Choosing moments to bound the energy of a 15-site piece of the square lattice in the Hubbard model

The sites, with one orbital each, lie on a square grid:

 1   2
 3   4   5   6
     7   8   9
    10  11  12  13
            14  15

The 20 nearest-neighbour bonds are 1–2, 3–4–5–6, 7–8–9, 10–11–12–13, 14–15, 1–3, 2–4, 4–7, 5–8, 6–9, 7–10, 8–11, 9–12, 12–14 and 13–15. The Hamiltonian is H = −Σ tᵢⱼhᵢⱼ + U Σ nᵢ↑nᵢ↓, where hᵢⱼ = Σσ (c†ᵢσ cⱼσ + h.c.) hops along a bond. The hopping tᵢⱼ is −0.3 on the diagonals 1–4, 2–3, 2–5, 3–7, 4–8, 5–7, 5–9, 6–8, 7–11, 8–10, 8–12, 9–11, 9–13, 11–14, 12–15 and 13–14, and 1 on the other bonds, with U = 8.

E₀ is the lowest energy of this finite lattice model with 14 electrons. Which of 11 families of constraints raise a lower bound on it most cheaply?

Bounds are rounded outwards (lower ones down, upper ones up), and in the table of candidates, shares between 1.5% and 2% are rounded down. Unless stated otherwise, gaps and percentages come from the printed numbers.

The one-electron levels are −2.283, −1.922, −1.655, −1.454, −1.097, −0.785, −0.590, −0.287, −0.170, −0.115, 0.648, 1.440, 1.924, 2.671 and 3.674, so 14 free electrons close a shell below a gap of 0.303, at a total of −19.57. With the interaction, the best determinant found, with Sᶻ = 1, gives E₀ ≤ −5.953, and a matrix-product state of bond dimension 200 gives E₀ ≤ −7.535. Their difference, 1.582, serves as the correlation energy.

A ground state makes the matrix ⟨A†B⟩ positive semidefinite for A, B in any list of operators, and has ⟨A†(Σnᵢ − 14)⟩ = 0, so the least ⟨H⟩ under these conditions is a lower bound. The first list has 1, cᵢσ, nᵢ, nᵢ↑nᵢ↓, cᵢ↑cᵢ↓, the spins Sᵢ and their adjoints. Averaging over spin rotations and the four permutations of the sites that preserve H leaves 241 unknown moments, and the bound is −19.310. No state has the optimal moments found. They make site 1 empty, single and double with probabilities p₀ = 0.000, p₁ = 1.000 and p₂ = 0.000, for which Cauchy–Schwarz limits √(⟨h₁₂⟩² + ⟨h₁₃⟩²) to √(8p₁)(√p₀ + √p₂) = 0.00, yet they have √(1.178² + 1.178²) = 1.67.

At site 1 the equations of motion are
  [c₁↑, H] = −c₂↑ − c₃↑ + 0.3c₄↑ + 8n₁↓c₁↑,
  [n₁↓c₁↑, H] = 8n₁↓c₁↑ − (n₁↓c₂↑ − S⁻₁c₂↓ + c†₂↓c₁↑c₁↓) − (n₁↓c₃↑ − S⁻₁c₃↓ + c†₃↓c₁↑c₁↓) + 0.3(n₁↓c₄↑ − S⁻₁c₄↓ + c†₄↓c₁↑c₁↓).
They suggest some of these 11 candidates, each taken together with adjoints, spin-rotated images and i ↔ j:
- Hubbard operators: nᵢ↓cᵢ↑ on the 15 sites
- hops: Σσ c†ᵢσ cⱼσ on the 20 nearest-neighbour bonds
- singlet pairs: cᵢ↑cⱼ↓ − cᵢ↓cⱼ↑ on the 20 nearest-neighbour bonds
- spin-dressed electrons: Sᶻᵢcⱼ↑ + S⁻ᵢcⱼ↓ on the 20 nearest-neighbour bonds
- pair-dressed holes: c†ⱼ↓cᵢ↑cᵢ↓ on the 20 nearest-neighbour bonds
- electron triples: cᵢ↑cᵢ↓cⱼ↑ on the 20 nearest-neighbour bonds
- exchange operators: Sᵢ·Sⱼ on the 20 nearest-neighbour bonds
- distant spin dressings: Sᶻᵢcₖ↑ + S⁻ᵢcₖ↓ on the 26 pairs i, k two bonds apart
- distant charge dressings: nᵢcₖ↑ on the 26 pairs i, k two bonds apart
- two-site density matrices: ρ ⪰ 0 on the 20 nearest-neighbour bonds
- three-site density matrices: ρ ⪰ 0 on the 38 connected triples

Each round tries every candidate left. The table gives the share of the remaining gap that it closes, and in brackets the moments that it adds. Of those that close at least 2% and a third of the round's largest share, the best per added moment is kept. A row ends when its family is kept, and too large means over 3500 moments. We stop after six rounds. Figures for sets whose bounds aren't printed use unrounded values.

candidate | round 1 | round 2 | round 3 | round 4 | round 5 | round 6
Hubbard operators | 73% (93) | 68% (78)
hops | 23% (250) | 13% (240) | <0.1% (240) | 0% (240) | <0.1% (176) | <0.1% (176)
singlet pairs | 26% (130) | 16% (120) | 0% (120) | 0% (120) | 0.1% (88) | <0.1% (88)
spin-dressed electrons | 0% (344) | 28% (329) | 33% (459)
pair-dressed holes | 27% (333) | 11% (323) | 1.9% (453) | 5% (754) | 6% (639) | 5% (1011)
electron triples | 0% (247) | 1% (237) | 0% (237) | <0.1% (224) | 0.3% (160) | <0.1% (160)
exchange operators | 0% (185) | 0% (185) | 0% (185) | 0% (185) | <0.1% (134) | 0.1% (134)
distant spin dressings | 0% (532) | 15% (532) | 21% (658) | 38% (1084) | 24% (1046)
distant charge dressings | 1% (513) | 1% (513) | 3% (639) | 3% (1085) | 3% (1009) | too large
two-site density matrices | 27% (15)
three-site density matrices | 64% (743) | 51% (728) | 24% (702) | 25% (587)

round | added | moments | largest block | seconds for the kept set | E₀ ≥ | gap/correlation energy
1 | two-site density matrices | 256 | 12 | 0.1 | −16.081 | 540%
2 | Hubbard operators | 334 | 12 | 0.2 | −10.302 | 175%
3 | spin-dressed electrons | 793 | 22 | 0.7 | −9.379 | 117%
4 | three-site density matrices | 1380 | 22 | 2.0 | −8.910 | 87%
5 | distant spin dressings | 2426 | 38 | 10 | −8.583 | 66%
6 | pair-dressed holes | 3437 | 48 | 20 | −8.535 | 63%

The spin-dressed electrons work together with the two-site density matrices: they raise the bound by under 0.001 in round 1, but by 2.417 in round 2. Once the Hubbard operators are in, the gain from three-site density matrices falls from 4.345 to 0.672. Leaving one family out of the final set multiplies its gap by 1.00 (two-site density matrices), 2.4 (Hubbard operators), 1.61 (spin-dressed electrons), 1.09 (three-site density matrices), 1.29 (distant spin dressings) and 1.05 (pair-dressed holes).

Here are some uncertified moments of the optima found, beside the symmetry-averaged trial state's. Some spin correlations are left out.

moment | round 1 | round 2 | round 6 | trial state
⟨n₁⟩ | 0.848 | 0.971 | 0.968 | 0.986
⟨n₂⟩ | 0.876 | 0.958 | 0.953 | 0.968
⟨n₄⟩ | 0.975 | 0.903 | 0.908 | 0.884
⟨n₅⟩ | 0.979 | 0.911 | 0.913 | 0.901
⟨n₆⟩ | 0.969 | 0.948 | 0.942 | 0.929
⟨n₈⟩ | 0.995 | 0.880 | 0.905 | 0.927
⟨n₁↑n₁↓⟩ | 0.029 | 0.037 | 0.029 | 0.030
⟨n₂↑n₂↓⟩ | 0.019 | 0.031 | 0.027 | 0.028
⟨n₄↑n₄↓⟩ | 0.031 | 0.048 | 0.044 | 0.042
⟨n₅↑n₅↓⟩ | 0.021 | 0.036 | 0.034 | 0.033
⟨n₆↑n₆↓⟩ | 0.021 | 0.031 | 0.026 | 0.029
⟨n₈↑n₈↓⟩ | 0.021 | 0.034 | 0.037 | 0.045
⟨h₁₂⟩ | 0.984 | 0.789 | 0.632 | 0.601
⟨h₂₄⟩ | 0.919 | 0.685 | 0.569 | 0.554
⟨h₄₅⟩ | 0.902 | 0.696 | 0.601 | 0.530
⟨h₅₆⟩ | 0.836 | 0.771 | 0.655 | 0.645
⟨h₅₈⟩ | 0.817 | 0.636 | 0.543 | 0.506
⟨S₁·S₂⟩ | – | – | −0.378 | −0.431
⟨S₂·S₄⟩ | – | – | −0.243 | −0.284
⟨S₄·S₅⟩ | – | – | −0.177 | −0.121
⟨S₅·S₆⟩ | – | – | −0.336 | −0.320
⟨S₅·S₈⟩ | – | – | −0.206 | −0.234

With the multipliers checked in interval arithmetic, the families kept give −8.535 ≤ E₀ ≤ −7.535. For other values of U, here is the bracket with the first list and Hubbard operators, and the share of it that one more family closes.

U | −8 | −2 | 1 | 2 | 4 | 16
E₀ ≤ | −61.904 | −27.554 | −16.339 | −13.838 | −10.608 | −5.329
E₀ ≥ | −63.978 | −28.551 | −16.972 | −15.299 | −13.086 | −8.869
hops | 0% | 0% | 0% | 0% | 0% | 0%
singlet pairs | 0% | 0% | 0% | 0% | 0% | 0%
spin-dressed electrons | 11% | 13% | 34% | 37% | 40% | 45%
pair-dressed holes | 13% | 7% | 2% | 1% | 1% | 1%
electron triples | 0% | 0% | 0% | 0% | 0% | 0%
exchange operators | 0% | 0% | 0% | 0% | 0% | 0%
distant spin dressings | 5% | 25% | 40% | 35% | 31% | 25%
distant charge dressings | 9% | 20% | 14% | 10% | 6% | 10%
two-site density matrices | 0% | 0% | 0% | <0.1% | 1% | 38%
three-site density matrices | 20% | 12% | 18% | 17% | 21% | 53%